Ground-state bootstrap of coupled anharmonic modes

On the whole of ℝ², with ħ = 1, H = ½(p_x² + p_y²) + V and
  V = x⁴ + 0.5y⁴ + 0.5x²y² + 2xy − 0.1y³.
Bound the ground energy E₀ on both sides.

Bounds, including derived ones, are rounded outwards (lower ones down, upper ones up). Widths, growth factors and percentages come from the printed numbers, and keep two significant digits.

The partial derivatives of V are
  V_x = 4x³ + xy² + 2y
  V_y = x²y + 2y³ − 0.3y² + 2x
Stationarity, ⟨[H, O]⟩ = 0, gives
  O = xp_x: ⟨p_x²⟩ = 4⟨x⁴⟩ + ⟨x²y²⟩ + 2⟨xy⟩
  O = yp_y: ⟨p_y²⟩ = ⟨x²y²⟩ + 2⟨y⁴⟩ − 0.3⟨y³⟩ + 2⟨xy⟩
  O = p_x: 4⟨x³⟩ + ⟨xy²⟩ + 2⟨y⟩ = 0
  O = p_y: ⟨x²y⟩ + 2⟨y³⟩ − 0.3⟨y²⟩ + 2⟨x⟩ = 0
So E₀ = ⟨ε⟩, with ε = 3x⁴ + 1.5x²y² + 1.5y⁴ − 0.25y³ + 4xy.

Every state has ⟨O†O⟩ ≥ 0, and the ground state also has ⟨O†[H, O]⟩ ≥ 0, as O cannot lower its energy. For O = ∂_x + W, with a polynomial W, these are ⟨P⟩ ≥ 0 and ⟨N⟩ ≥ 0, where
  P = xV_x + W² − W_x, N = ½V_xx − 2WV_x + 0.5|∇W|², and likewise in the other variables.

From below:
  O = ∂_x + 1.5x + 0.8y − 0.1x²: P₁ = 4.01x⁴ + x²y² − 0.3x³ − 0.16x²y + 2.25x² + 4.4xy + 0.64y² + 0.2x − 1.5
  O = ∂_y − 0.1 + 0.8x + 1.1y + 0.1x²: P₂ = 0.01x⁴ + x²y² + 2y⁴ + 0.16x³ + 0.22x²y − 0.3y³ + 0.62x² + 3.76xy + 1.21y² − 0.16x − 0.22y − 1.09
  ε − 0.5P₁ − 0.5P₂ = 0.99x⁴ + 0.5x²y² + 0.5y⁴ + 0.07x³ − 0.03x²y − 0.1y³ − 1.435x² − 0.08xy − 0.925y² − 0.02x + 0.11y + 1.295
This equals 0.49 + vᵀGv, where the positive pivots of G's Gaussian elimination show that it is a sum of squares:
  v = (y², x², y, x, 1), G = [0.5, 0.25, −0.05, 0, −0.49; 0.25, 0.99, −0.015, 0.035, −0.75; −0.05, −0.015, 0.055, −0.04, 0.055; 0, 0.035, −0.04, 0.065, −0.01; −0.49, −0.75, 0.055, −0.01, 0.805], pivots ≈ 0.50, 0.87, 0.050, 0.031, 0.014
Hence E₀ ≥ 0.49.

From above:
  O = ∂_x + 2.8x + 0.3y: N₃ = −22.4x⁴ − 2.4x³y − 5.6x²y² − 0.6xy³ + 6x² − 11.2xy − 0.7y² + 3.965
  O = ∂_y + 0.3x + 2.3y: N₄ = −0.6x³y − 4.6x²y² − 1.2xy³ − 9.2y⁴ + 0.18xy² + 1.38y³ − 0.7x² − 9.2xy + 3y² − 0.3y + 2.69
  −ε − 0.17N₃ − 0.2N₄ + 0.01V_x − 0.03V_y = 0.808x⁴ + 0.528x³y + 0.372x²y² + 0.342xy³ + 0.34y⁴ + 0.04x³ − 0.03x²y − 0.026xy² − 0.086y³ − 0.88x² − 0.256xy − 0.472y² − 0.06x + 0.08y − 1.21205
This equals −1.73 + vᵀGv:
  v = (y², xy, x², y, x, 1), G = [0.34, 0.171, 0.074, −0.043, 0.0112, −0.27; 0.171, 0.224, 0.264, −0.0242, 0.0054, −0.195; 0.074, 0.264, 0.808, −0.0204, 0.02, −0.483; −0.043, −0.0242, −0.0204, 0.068, 0.067, 0.04; 0.0112, 0.0054, 0.02, 0.067, 0.086, −0.03; −0.27, −0.195, −0.483, 0.04, −0.03, 0.51795], pivots ≈ 0.34, 0.14, 0.42, 0.062, 0.0092, 0.018
Hence E₀ ≤ 1.73.

Give weight 1 to x and y and weight 2 to each momentum. Both conditions, for all O up to a total weight, and stationarity, for products of two such O, form a semidefinite program in the moments. Its least and greatest ⟨H⟩ bound E₀, and its duals are checked exactly. The width between the bounds is relative to the zero-point energy, E₀ − min V ≈ 1.70.

constraints | free moments | lower | upper | width | seconds
⟨V⟩ with position moments only | 14 | −0.5761 | none | — | 0.01
weight 2, without ⟨O†[H, O]⟩ ≥ 0 | 11 | 0.62 | none | — | 0.02
weight 2 (8 operators) | 17 | 0.62 | 1.59 | 0.57 | 0.03
weight 3 (16 operators) | 35 | 1.1152 | 1.217 | 0.060 | 0.09
weight 4 (30 operators) | 52 | 1.122674 | 1.1247 | 0.0012 | 0.4
weight 5 (50 operators) | 85 | 1.12274505 | 1.1227549 | 5.8×10⁻⁶ | 2
weight 6 (80 operators) | 115 | 1.12274533 | 1.12274536 | 1.8×10⁻⁸ | 9

Trial states give E₀ ≤ 1.25 (Hartree product) and E₀ ≤ 1.12274534 (44 oscillator states a variable). The bootstrap's upper bound passes the first at weight 3.

With constraints left out at weight 4, each bound's distance from the opposite end of the best interval, [1.12274533, 1.12274534], grows by the factor in brackets:

restriction | lower | upper
no O above weight 2 mixes variables | 1.1155 (×100) | 1.169 (×24)
⟨O†O⟩ only without momenta | 0.98 (×2000) | 1.186 (×32)
⟨O†[H, O]⟩ ≥ 0 only to weight 3, stationarity kept | 1.1153 (×100) | 1.217 (×48)
⟨O†O⟩ only to weight 3 | 1.1186 (×58) | 1.160 (×19)
no O of weight 4 acts on y | 1.1186 (×58) | 1.185 (×32)

The same constraints bound other means. The further columns are uncertified.

mean of | certified at weight 4 | a loose optimum at weight 2, without ⟨O†[H, O]⟩ ≥ 0 | Hartree product state
x | [−0.0413, −0.0366] | −0.0087 | −0.064
y | [0.0729, 0.0787] | 0.047 | 0.10
x² | [0.3186, 0.3200] | 0.52 | 0.28
y² | [0.4115, 0.4137] | 0.68 | 0.36
xy | [−0.1349, −0.1329] | −0.35 | −0.0066
x⁴ | [0.2655, 0.2669] | 0.27 | 0.21
p_x² | [0.9408, 0.9429] | 0.74 | 0.93

The variance of x is at least 0.316, so the dipole sum rule makes its polarizability at least 4 × 0.316² ≥ 0.399. A Gaussian with variances 0.27 and 0.33, centred at (−0.05, 0.09), gives E₀ ≤ 1.264, above the best upper bound by 8.3% of the zero-point energy. The harmonic approximation min V + ½Σω, with min V ≈ −0.576 and ω ≈ 1.95, 2.54, gives 1.669, which is provably too high.